Density-matrix conditions for m-xylylene in the Hubbard model

The molecule is C₈H₈, with the SMILES [CH2]c1cccc([CH2])c1. Its eight carbons, numbered in that order, have one π orbital each, and the eight bonds are 1–2–…–7, 2–8 and 6–8. The Hamiltonian is H = −t Σ hᵢⱼ + U Σ nᵢ↑nᵢ↓, where hᵢⱼ = Σσ (c†ᵢσ cⱼσ + h.c.) hops along a bond. Here t = 1 and U = 1, so energies are in units of t.

We bound E₀, the lowest energy of this finite lattice model with eight π electrons and any spin, by minimizing ⟨H⟩ under conditions that every two-electron density matrix obeys. The dual solutions are verified in interval arithmetic.

Bounds are rounded outwards (lower ones down, upper ones up, after a tiny safety margin that can shift even round values). Gaps, gains and their percentages come from the printed numbers.

The Hückel levels are ±2.175, ±1.414, ±1.126 and 0 (twice), so eight free electrons leave an open shell, with two in the two orbitals at 0. The best determinant found, with Sᶻ = 1, gives E₀ ≤ −7.6908 and a Lanczos vector of spin 1 over 4900 determinants gives E₀ ≤ −7.7911, a correlation energy of 0.1003.

Averaged over spin rotations and the symmetry (1↔7, 2↔6, 3↔5), the one- and two-electron density matrices have 583 distinct entries, which fix ⟨H⟩ and are tied by ⟨Σnᵢ⟩ = 8 and ⟨c†c(Σnᵢ − 8)⟩ = 0. Condition D asks for ⟨A†A⟩ ≥ 0 for every combination A of products cc, which gives blocks of 36 singlet and 28 triplet pairs. Alone, it lets all 28 electron pairs take the ground state of two electrons with the one-body terms divided by 7. That energy is at least −0.5714 for a singlet and −0.5128 for a triplet, so E₀ ≥ 28×(−0.5714) = −15.9992. This puts 7.15 electrons in one orbital.

Q does the same for c†c†, and G for c†c less a constant, with 64 charge and 64 spin operators. T1 and T2 ask for ⟨A†A + AA†⟩ ≥ 0 with A made of ccc or of c†cc, in which three-electron terms cancel; T2 has 512 spin-½ and 224 spin-3/2 operators. Symmetry splits the blocks further.

conditions | largest block | seconds | E₀ ≥ | gap/correlation energy
DQ | 21 | 0.5 | −8.150 | 358%
DG | 34 | 1.5 | −7.8588 | 67%
DQG | 34 | 1.7 | −7.8458 | 55%
DQG + T1 | 85 | 5.5 | −7.8130 | 22%
DQG + T2 terms within a bond | 34 | 1.8 | −7.8458 | 55%
DQG + T2 terms on any two atoms | 92 | 2.8 | −7.8332 | 42%
DQG + T1 + T2 | 260 | 44 | −7.8029 | 12%

The optima found violate the missing conditions by these lowest eigenvalues, for A with a unit vector of coefficients over distinct products of spin orbitals.

optimum | Q (singlet, triplet) | G (charge, spin) | T1 (spin ½, 3/2) | T2 (spin ½, 3/2)
D | −2.8, −2.8 | −5.2, −21 | −3.0, −3.0 | −21, −21
DQ | imposed | −0.11, −0.096 | −0.063, −0.020 | −0.15, −0.11
DG | −0.034, −0.0059 | imposed | −0.034, −0.010 | −0.045, −0.012
DQG | imposed | imposed | −0.0057, −0.0061 | −0.0092, −0.0092
DQG + T1 | imposed | imposed | imposed | −0.0031, −0.0028

A most violated T2 operator at the DQG optimum has 0%, 71% and 29% of its weight on one, two and three atoms. Of the 0.0429 that T1 and T2 gain together, T1 alone brings 76% and T2 within bonds 0%. Taking one block out of DQG lowers its unrounded bound by 0.094 for G's spin block, 0.021 for G's charge block, 0.010 for D's singlets and 0.010 for Q's singlets, and by under 0.001 for D's triplets or Q's triplets. Some of the uncertified optimal moments compare with the symmetry-averaged trial state's as follows.

moment | DQ | DQG | all five | trial state
⟨n₁↑n₁↓⟩ | 0.083 | 0.117 | 0.124 | 0.126
⟨n₂↑n₂↓⟩ | 0.151 | 0.211 | 0.221 | 0.223
⟨n₃↑n₃↓⟩ | 0.125 | 0.187 | 0.197 | 0.202
⟨n₄↑n₄↓⟩ | 0.145 | 0.208 | 0.214 | 0.215
⟨n₈↑n₈↓⟩ | 0.119 | 0.174 | 0.187 | 0.192
⟨h₁₂⟩ | 1.200 | 1.182 | 1.178 | 1.177
⟨h₂₃⟩ | 0.986 | 1.026 | 1.032 | 1.035
⟨h₂₈⟩ | 1.073 | 1.100 | 1.109 | 1.111
⟨h₃₄⟩ | 1.306 | 1.320 | 1.325 | 1.327
⟨S₁·S₂⟩ | −0.353 | −0.202 | −0.182 | −0.177
⟨S₂·S₃⟩ | −0.208 | −0.135 | −0.129 | −0.126
⟨S₂·S₈⟩ | −0.252 | −0.154 | −0.150 | −0.148
⟨S₃·S₄⟩ | −0.359 | −0.221 | −0.212 | −0.210
natural occupation 3 | 1.968 | 1.976 | 1.980 | 1.982
natural occupation 4 | 1.000 | 1.000 | 1.000 | 1.000
natural occupation 5 | 1.000 | 1.000 | 1.000 | 1.000
natural occupation 6 | 0.032 | 0.024 | 0.020 | 0.019

As U varies, the first three rungs give these lower bounds.

U | best determinant | trial spin | E₀ ≤ | DQ | DG | DQG | last gap/correlation energy
−4 | −19.335 | 0 | −20.420 | −112.001 | −20.877 | −20.798 | 35%
1 | −7.6908 | 1 | −7.7911 | −8.150 | −7.8588 | −7.8458 | 55%
2 | −6.050 | 1 | −6.413 | −7.322 | −6.621 | −6.588 | 48%
4 | −3.709 | 1 | −4.420 | −6.203 | −4.876 | −4.811 | 55%
8 | −1.961 | 1 | −2.518 | −4.870 | −3.061 | −3.000 | 87%
16 | −0.995 | 1 | −1.310 | −3.492 | −1.710 | −1.682 | 118%